Gap of a valence-bond solid of spins 3/2 and 2

An infinite chain repeats the sites A, B, C, of spins 3/2, 3/2, 2. H = Σhᵢ has P(3) on AB, 2P(5/2) + P(7/2) on BC and 3P(5/2) + P(7/2) on CA, where P(J) projects two neighbours on total spin J. Bound the bulk gap Δ.

All bounds are rounded outwards (lower ones down, upper ones up). The percentage width comes from the printed bounds, as does the percentage after “at least”, which is rounded down.

The ground state Ω has n = 1, 2, 2 spin-½ singlets on AB, BC, CA, which caps J at 2, 3/2, 3/2, and is unique by the AKLT argument. With x = Sᵢ·Sᵢ₊₁:
AB: J = 0, 1, 2, 3 has x = −15/4, −11/4, −3/4, 9/4, so h = (4x + 15)(4x + 11)(4x + 3)/5760
BC: J = 1/2, 3/2, 5/2, 7/2 has x = −9/2, −3, −1/2, 3, so h = −(2x + 9)(x + 3)(16x − 55)/630
CA: J = 1/2, 3/2, 5/2, 7/2 has x = −9/2, −3, −1/2, 3, so h = −(2x + 9)(x + 3)(25x − 82)/630

Upper bounds. The single mode ΣuᵢSᵢᶻΩ is orthogonal to Ω. Sᵢᶻ raises a bond's total spin J by at most 1, so the bond costs K|uᵢ − uᵢ₊₁|², with K the product of the top J's probability, the mean squared matrix element and the first penalty. Correlations are ⟨SᵢᶻSⱼᶻ⟩ = (Sᵢ+1)(Sⱼ+1)/3 times −n/(n+2) for each bond between.
bond | J: probability | squared element | K | −n/(n+2)
AB | 0: 1/6, 1: 5/12, 2: 5/12 | 2 → 3: 7/20 | 7/48 | −1/3
BC | 1/2: 1/2, 3/2: 1/2 | 3/2 → 5/2: 7/10 | 7/10 | −1/2
CA | 1/2: 1/2, 3/2: 1/2 | 3/2 → 5/2: 7/10 | 21/20 | −1/2
For uᵢ = (−1)ⁱ a cell has energy 91/12 and squared norm 173/11, so Δ ≤ 1001/2076. Multiplying uᵢ by 5, 6, −3 on A, B, C changes these to 1351/48 and 10799/132, so Δ ≤ 0.345. Optimizing a plane wave that alters Ω's matrix-product tensors on 1, 2, 3 sites (13, 51, 210 parameters, 0.2 s) gives Δ ≤ 0.344, 0.305, 0.298 at a phase per cell of π. On 2 sites, waves with Sᶻ = 0, 1, 2 give 0.305, 0.305, 0.833.

On three sites the penalized spins of the two bonds overlap by 6j symbols. The lowest sectors of h₁ + h₂ with several states in which both bonds can be penalized:
sites | total spin | bond spins | overlaps | least nonzero level
ABC | 1 | 3 × 5/2 | [[√2/10]] | 25E² − 75E + 49 = 0, E = (15 − √29)/10
ABC | 2 | 3 × 5/2,7/2 | [[3√21/35,√7/35]] | 175E³ − 700E² + 820E − 294 = 0, E = 0.7346
ABC | 3 | 3 × 5/2,7/2 | [[9√7/35,√70/35]] | 175E³ − 700E² + 703E − 168 = 0, E = 0.3507
ABC | 4 | 3 × 5/2,7/2 | [[√35/7,√14/7]] | 7E² − 28E + 23 = 0, E = (14 − √35)/7
BCA | 1 | 5/2 × 5/2 | [[3/10]] | 50E² − 250E + 273 = 0, E = (25 − √79)/10
BCA | 2 | 5/2,7/2 × 5/2,7/2 | [[47/70,4√3/35], [4√3/35,1/35]] | 61250E⁴ − 428750E³ + 863525E² − 668850E + 172872 = 0, E = 0.5575
BCA | 3 | 5/2,7/2 × 5/2,7/2 | [[23/35,6√10/35], [6√10/35,1/7]] | 1225E³ − 8575E² + 15826E − 8232 = 0, E = 0.9125
BCA | 4 | 5/2,7/2 × 5/2,7/2 | [[−3/7,2√10/7], [2√10/7,3/7]] | 19/7
CAB | 1 | 5/2 × 3 | [[√2/10]] | 50E² − 200E + 147 = 0, E = (20 − √106)/10
CAB | 2 | 5/2,7/2 × 3 | [[3√21/35], [√7/35]] | 175E³ − 875E² + 1143E − 441 = 0, E = 0.7680
CAB | 3 | 5/2,7/2 × 3 | [[9√7/35], [√70/35]] | 175E³ − 875E² + 972E − 252 = 0, E = 0.3784
CAB | 4 | 5/2,7/2 × 3 | [[√35/7], [√14/7]] | 7E² − 35E + 32 = 0, E = (35 − √329)/14
Over all sectors, listed or not, the nonzero levels are at least 0.3507 on ABC; 0.5575 on BCA; 0.3784 on CAB. As H² ≥ Σ(hᵢ + hᵢ₊₁)² − Σhᵢ², and h² is at most its largest weight times h, H² ≥ γH holds with γ, set by CA, equal to 0.5575 + 0.3784 − 3, which is not positive.

Lower bounds. Let εₘ be the least nonzero level of m consecutive terms with open ends. Terms more than 1 apart commute, so their products are ≥ 0, and ‖h‖ ≤ 3. Squaring the block and adding its translates, as Knabe did, then gives Δ ≥ (mεₘ − 3)/(m − 1), which no length below makes positive. More flexibly, a semidefinite program makes Σᵢⱼhᵢhⱼ/(m − |i − j|) − γΣhᵢ/m + Y⊗1 − 1⊗Y ≥ 0 on the block, where Y acts on the excited states of m − 1 terms, within each total spin. Over all translates Y cancels and only distant products are missing, so H² ≥ γH and Δ ≥ γ.
m | largest matrix | εₘ ≥ | its total spin and sites | unknowns in Y | γ | seconds
2 | 4 | 0.3507 | 3, ABC | 5 | fails (≈ −0.72) | 0.05
3 | 13 | 0.3379 | 2, CABC | 61 | 0.122 | 0.5
4 | 46 | 0.3480 | 3, ABCAB | 777 | 0.276 | 0.9
5 | 160 | 0.3390 | 2, ABCABC | – | not run | 0.3

What mattered at m = 4. Each version of that inequality is limited by a worst block state (uncertified), whose products at distance 0, 1, … add up to about the best γ, in units of its energy. With Y = 0 it has 23, 32, 22, 23% of its energy on successive terms, whereas Y forces equal shares, on average over where the block starts.
version | % of its energy in the leading parts of h | products by distance | γ
Y = 0 | AB(3): 46, BC(5/2): 29, CA(5/2): 20, CA(7/2): 3, the rest: 2 | 1.6879, −1.8956, 0.2037, 0.0050 | 0.000971
no products beyond distance 1 | AB(3): 41, BC(5/2): 30, CA(5/2): 23, CA(7/2): 3, the rest: 3 | 1.745, −1.815 | none
full | AB(3): 54, BC(5/2): 26, CA(5/2): 17, CA(7/2): 2, the rest: 1 | 1.594, −1.476, 0.151, 0.008 | 0.276

So 0.276 ≤ Δ ≤ 0.298, a width of 7.4% of the upper bound. The bound from the best explicit u above is too high by at least 15%.